The order of the low levels of HeH₃³⁺ (line with spacings R, 2R and R, R = 1.5 bohr)

Two electrons move in the continuum around fixed nuclei: H(1), He, H(2) and H(3) lie on a line in that order, with spacings R, 2R and R, where R = 1.5. In atomic units Ĥ = h₁ + h₂ + 1/r₁₂, with h = −∇²/2 − 1/r_H(1) − 2/r_He − 1/r_H(2) − 1/r_H(3). Energies omit the nuclear repulsion, 1/1.5 + 2/1.5 + 2/3 + 1/4.5 + 2/4.5 + 1/6 = 3.5. The point group is C∞v, of whose rotations about the z axis only multiples of 45° are used to sort the states. Levels are numbered 1¹Σ⁺, 2¹Σ⁺, … in each sector. How much of their order can be proved?

Bounds are rounded outwards (lower ones down, upper ones up). Gaps come from the printed numbers.

The states of h below −0.76 are counted by the eigenvalues above 1 of its Birman–Schwinger kernel. Expanding that in 1540 Sturmians, with a bound on the rest, shows that eigenvalue number 19 is at most 0.959, so there are only 18: 8×σ + 4×π + δ. Gaussian orbitals |i⟩ approximate those, and 3×π + 5×σ more allow for correlation. Bounds on their residuals prove h ≥ Σ eᵢ|i⟩⟨i| − 0.76(1 − P), where P projects on all 29. These are the main ones used below, with their radius about the centre of charge, their mean inverse distance from each kind of centre (which shows where they sit) and their e:

orbital | √⟨r²⟩ | ⟨1/r_H(1)⟩ | ⟨1/r_He⟩ | ⟨1/r_H(2)⟩ | ⟨1/r_H(3)⟩ | e
1σ | 1.55 | 0.72 | 1.98 | 0.33 | 0.22 | −3.2365
2σ | 2.42 | 0.27 | 0.35 | 1.07 | 0.75 | −2.0395
3σ | 2.77 | 1.11 | 0.72 | 0.32 | 0.28 | −1.8123
4σ | 2.80 | 0.34 | 0.53 | 0.51 | 0.65 | −1.4621
1π | 2.4 | 0.47 | 0.62 | 0.32 | 0.22 | −1.4592
5σ | 3.2 | 0.32 | 0.40 | 0.53 | 0.45 | −1.1647
2π | 3.1 | 0.29 | 0.34 | 0.46 | 0.38 | −1.1346

Without repulsion a configuration has its bare energy, the sum of its e. A state with an electron outside P is only known to lie above −3.2365 − 0.76 = −3.9965, a ceiling on every bound from these orbitals. Bazley's projection restores part of the repulsion: by Cauchy–Schwarz, 1/r₁₂ is at least the operator that is (Q r₁₂ Q)⁻¹ on a set Q of configurations and 0 elsewhere, so that replacement lowers every level. Here Q holds all 841 products, and the true Ĥ in the same space gives upper bounds (19 s). Each gap is relative to the level's distance below the one-electron ion at −3.236.

level | leading configuration (uncertified) | its bare energy | lower | upper | gap
1¹Σ⁺ | (1σ)² 92% | −3.2365 − 3.2365 = −6.4730 | −5.444 | −5.369 | 3.5%
1³Σ⁺ | 1σ 2σ 95% | −3.2365 − 2.0395 = −5.2760 | −4.974 | −4.970 | 0.23%
2¹Σ⁺ | 1σ 2σ 93% | −3.2365 − 2.0395 = −5.2760 | −4.967 | −4.961 | 0.35%
2³Σ⁺ | 1σ 3σ 89% | −3.2365 − 1.8123 = −5.0488 | −4.522 | −4.511 | 0.86%
3¹Σ⁺ | 1σ 3σ 58% | −3.2365 − 1.8123 = −5.0488 | −4.430 | −4.409 | 1.8%
3³Σ⁺ | 1σ 4σ 87% | −3.2365 − 1.4621 = −4.6986 | −4.340 | −4.332 | 0.73%
4¹Σ⁺ | 1σ 4σ 50% | −3.2365 − 1.4621 = −4.6986 | −4.271 | −4.233 | 3.8%
1³Π | 1σ 1π 82% | −3.2365 − 1.4592 = −4.6957 | −4.228 | −4.219 | 0.92%
1¹Π | 1σ 1π 66% | −3.2365 − 1.4592 = −4.6957 | −4.199 | −4.186 | 1.4%
4³Σ⁺ | 1σ 5σ 85% | −3.2365 − 1.1647 = −4.4012 | −4.076 | −4.063 | 1.6%
2³Π | 1σ 2π 80% | −3.2365 − 1.1346 = −4.3711 | −4.059 | −4.044 | 1.9%
5¹Σ⁺ | 1σ 5σ 70% | −3.2365 − 1.1647 = −4.4012 | −4.058 | −4.039 | 2.4%
2¹Π | 1σ 2π 64% | −3.2365 − 1.1346 = −4.3711 | −4.040 | −4.017 | 2.9%

The same calculation puts every other level at −3.997 or above, so exactly 5·1 + 2·2 + 4·3 + 2·6 = 33 states lie lower, counting each level's spin and spatial degeneracy. The proved order is 1¹Σ⁺ < 1³Σ⁺ < 2¹Σ⁺ < 2³Σ⁺ < 3¹Σ⁺ < 3³Σ⁺ < 4¹Σ⁺ < 1³Π < 1¹Π < 4³Σ⁺ < {2³Π, 5¹Σ⁺, 2¹Π}, with chains of overlapping enclosures in braces. Within braces, 2³Π lies below 2¹Π.

Separate Temple–Lehmann bounds with correlated Gaussians narrow 1¹Σ⁺ to [−5.3773710, −5.3773206], 1³Σ⁺ to [−4.9712355, −4.9711419], 2¹Σ⁺ to [−4.96268, −4.96237] and 1³Π to [−4.22188, −4.22077].

Where one configuration makes up at least half of both a triplet and a singlet of the same symmetry, the best of these enclosures test Hund's rule. The means are those of the pure configuration in each spin:

configuration | levels | ⟨r₁₂⟩ | ⟨1/r₁₂⟩ | singlet − triplet | lower level
1σ 2σ | 1³Σ⁺, 2¹Σ⁺ | 3.44, 3.39 | 0.330, 0.350 | [0.0084619, 0.0088655] | triplet
1σ 3σ | 2³Σ⁺, 3¹Σ⁺ | 2.18, 1.94 | 0.557, 0.747 | [0.081, 0.113] | triplet
1σ 4σ | 3³Σ⁺, 4¹Σ⁺ | 3.25, 3.20 | 0.389, 0.483 | [0.061, 0.107] | triplet
1σ 1π | 1³Π, 1¹Π | 2.22, 2.05 | 0.536, 0.642 | [0.02177, 0.03588] | triplet
1σ 5σ | 4³Σ⁺, 5¹Σ⁺ | 3.50, 3.48 | 0.352, 0.385 | [0.005, 0.037] | triplet
1σ 2π | 2³Π, 2¹Π | 3.60, 3.59 | 0.327, 0.342 | [0.004, 0.042] | triplet